The one-dimensional exponential model of [He–H–H–H]⁺

Four electrons on a continuous line repel by w(r) = exp(−r/3), in atomic units. Fixed nuclei of charges 2, 1, 1 and 1 at x = −4, −1, 1 and 4 attract each with v(x) = −2 exp(−|x + 4|/3) − exp(−|x + 1|/3) − exp(−|x − 1|/3) − exp(−|x − 4|/3). E is the lowest singlet, and E′ the lowest triplet. Nuclear repulsion is not included.

Bounds, including those on v, orbital energies and Onsager's cost, are rounded outwards (lower ones down, upper ones up). Gaps and the percentage recovered come from the printed numbers.

Cutting the line at ±13 with Neumann conditions can only lower E, and v ≥ −0.131 outside. With one, two, three or four electrons out there, their repulsion dropped and the rest bounded as below, the energy is at least −5.235 − 0.131 = −5.366, −3.995 − 2 × 0.131 = −4.257, −2.245 − 3 × 0.131 = −2.638 or −4 × 0.131 = −0.524. So a lower bound for |x| < 13 holds on the whole line, up to −5.366.

At the nuclei, v(−4) = −2 − exp(−1) − exp(−5/3) − exp(−8/3) = −2.626, v(−1) = −2 exp(−1) − 1 − exp(−2/3) − exp(−5/3) = −2.438, v(1) = −2 exp(−5/3) − exp(−2/3) − 1 − exp(−1) = −2.259 and v(4) = −2 exp(−8/3) − exp(−5/3) − exp(−1) − 1 = −1.696. Inside the cuts, orbitals 1 to 5 have energies of at least −2.245, −2.037, −1.725, −1.431, −1.194. Dropping w gives E ≥ −2 × 2.245 − 2 × 2.037 = −8.564.

Onsager: w is positive definite, so the four electrons with countercharges 1.3, 0.8, 0.8 and 0.6 at −4, −1, 1 and 4 have energy ≥ 0, self-terms included. In place of their repulsion, v becomes −0.7 exp(−|x + 4|/3) − 0.2 exp(−|x + 1|/3) − 0.2 exp(−|x − 1|/3) − 0.4 exp(−|x − 4|/3), at a cost of ½(4 + 1.3² + 0.8² + 0.8² + 0.6²)w(0) + 0.64w(2) + 1.52w(3) + 1.52w(5) + 0.78w(8) ≤ 4.895. The new levels inside the cuts give E ≥ −2 × 0.619 − 2 × 0.480 − 4.895 = −7.093, recovering 60% of w's effect (about 2.45).

A preliminary trial state gives E ≤ −6.1. Bazley's inequality w ≥ P[P(w + c)⁻¹P]⁻¹P − c holds for any projection P and shift c > 0. If P keeps the orbital products with energy under the cutoff −6.1 + 6c, all others stay at or above −6.1, and a finite matrix gives the bound. Projected singly, the pairs in the orbitals (1,1,2,2), even or odd under exchange, would trade means for harmonic means:
pair | number | ⟨w⟩ | 1/⟨1/(w + 0.02)⟩ − 0.02
(1,1) even | 1 | 0.610 | 0.515
(1,2) odd | 3 | 0.514 − 0.148 ≈ 0.366 | 0.308
(1,2) even | 1 | 0.514 + 0.148 ≈ 0.662 | 0.569
(2,2) even | 1 | 0.506 | 0.349
First order is about −8.564 + 0.610 + 3 × 0.366 + 0.662 + 0.506 ≈ −5.688. The cutoff −5.98 keeps 135 singlets and gives −6.116. The best trial state's main configurations in the first eight orbitals have these uncertified weights.
orbitals | energy | in that matrix's lowest state | in the best trial state
(1,1,2,2) | −2 × 2.245 − 2 × 2.037 = −8.564 | 0.3067 | 0.3040
(1,1,2,4) | −2 × 2.245 − 2.037 − 1.431 = −7.958 | 0.2506 | 0.2524
(1,1,2,3) | −2 × 2.245 − 2.037 − 1.725 = −8.252 | 0.1669 | 0.1680
(1,2,2,3) | −2.245 − 2 × 2.037 − 1.725 = −8.044 | 0.1260 | 0.1224
(1,1,2,5) | −2 × 2.245 − 2.037 − 1.194 = −7.721 | 0.0282 | 0.0285
(1,2,3,4) | −2.245 − 2.037 − 1.725 − 1.431 = −7.438 | 0.0219 | 0.0211
(1,2,2,5) | −2.245 − 2 × 2.037 − 1.194 = −7.513 | 0.0196 | 0.0193
all others | – | 0.0801 | 0.0843

Rayleigh–Ritz with walls at ±13 gives upper bounds, and gaps are relative to w's effect, 2.45.
c | cutoff | Neumann states | lower | upper | gap | time
0.02 | −5.98 | 135 | −6.1158 | −6.1083 | 0.31% | 0.14 s
0.15 | −5.2 | 358 | −6.1127 | −6.1095 | 0.13% | 0.28 s
0.3 | −4.3 | 891 | −6.1116 | −6.1098 | 0.073% | 0.95 s
So −6.1116 ≤ E ≤ −6.1098. The trial state has ⟨Σw⟩ ≈ 2.01 and largest natural occupations 1.970, 1.822, 0.175, 0.026, with 1.69, 0.74, 0.95 and 0.62 electrons nearest to x = −4, −1, 1 and 4.

The same method encloses the other state.
state | bound without w (inside the cuts) | main orbitals and weight | lower | upper | minus E
lowest triplet | −8.252 | (1,1,2,4), 32% | −6.0288 | −6.0272 | [0.0810, 0.0844]

Moving the four nuclei gives:
spacings | nuclear repulsion | that plus E | E′ − E
2, 1, 2 | w(1) + 3w(2) + 3w(3) + 2w(5) = 3.7382 | [−3.6951, −3.6928] | [0.2052, 0.2105]
2.5, 1.5, 2.5 | w(1.5) + 3w(2.5) + 3w(4) + 2w(6.5) = 2.9302 | [−3.7795, −3.7775] | [0.1340, 0.1384]
3, 2, 3 | w(2) + 3w(3) + 3w(5) + 2w(8) = 2.32265 | [−3.7890, −3.7871] | [0.0810, 0.0844]
3.5, 2.5, 3.5 | w(2.5) + 3w(3.5) + 3w(6) + 2w(9.5) = 1.8591 | [−3.7706, −3.7681] | [0.0422, 0.0479]
4.5, 3.5, 4.5 | w(3.5) + 3w(4.5) + 3w(8) + 2w(12.5) = 1.2203 | [−3.7123, −3.7085] | [0.0053, 0.0147]
So along this path the total has a local minimum between (2.5, 1.5, 2.5) and (3.5, 2.5, 3.5).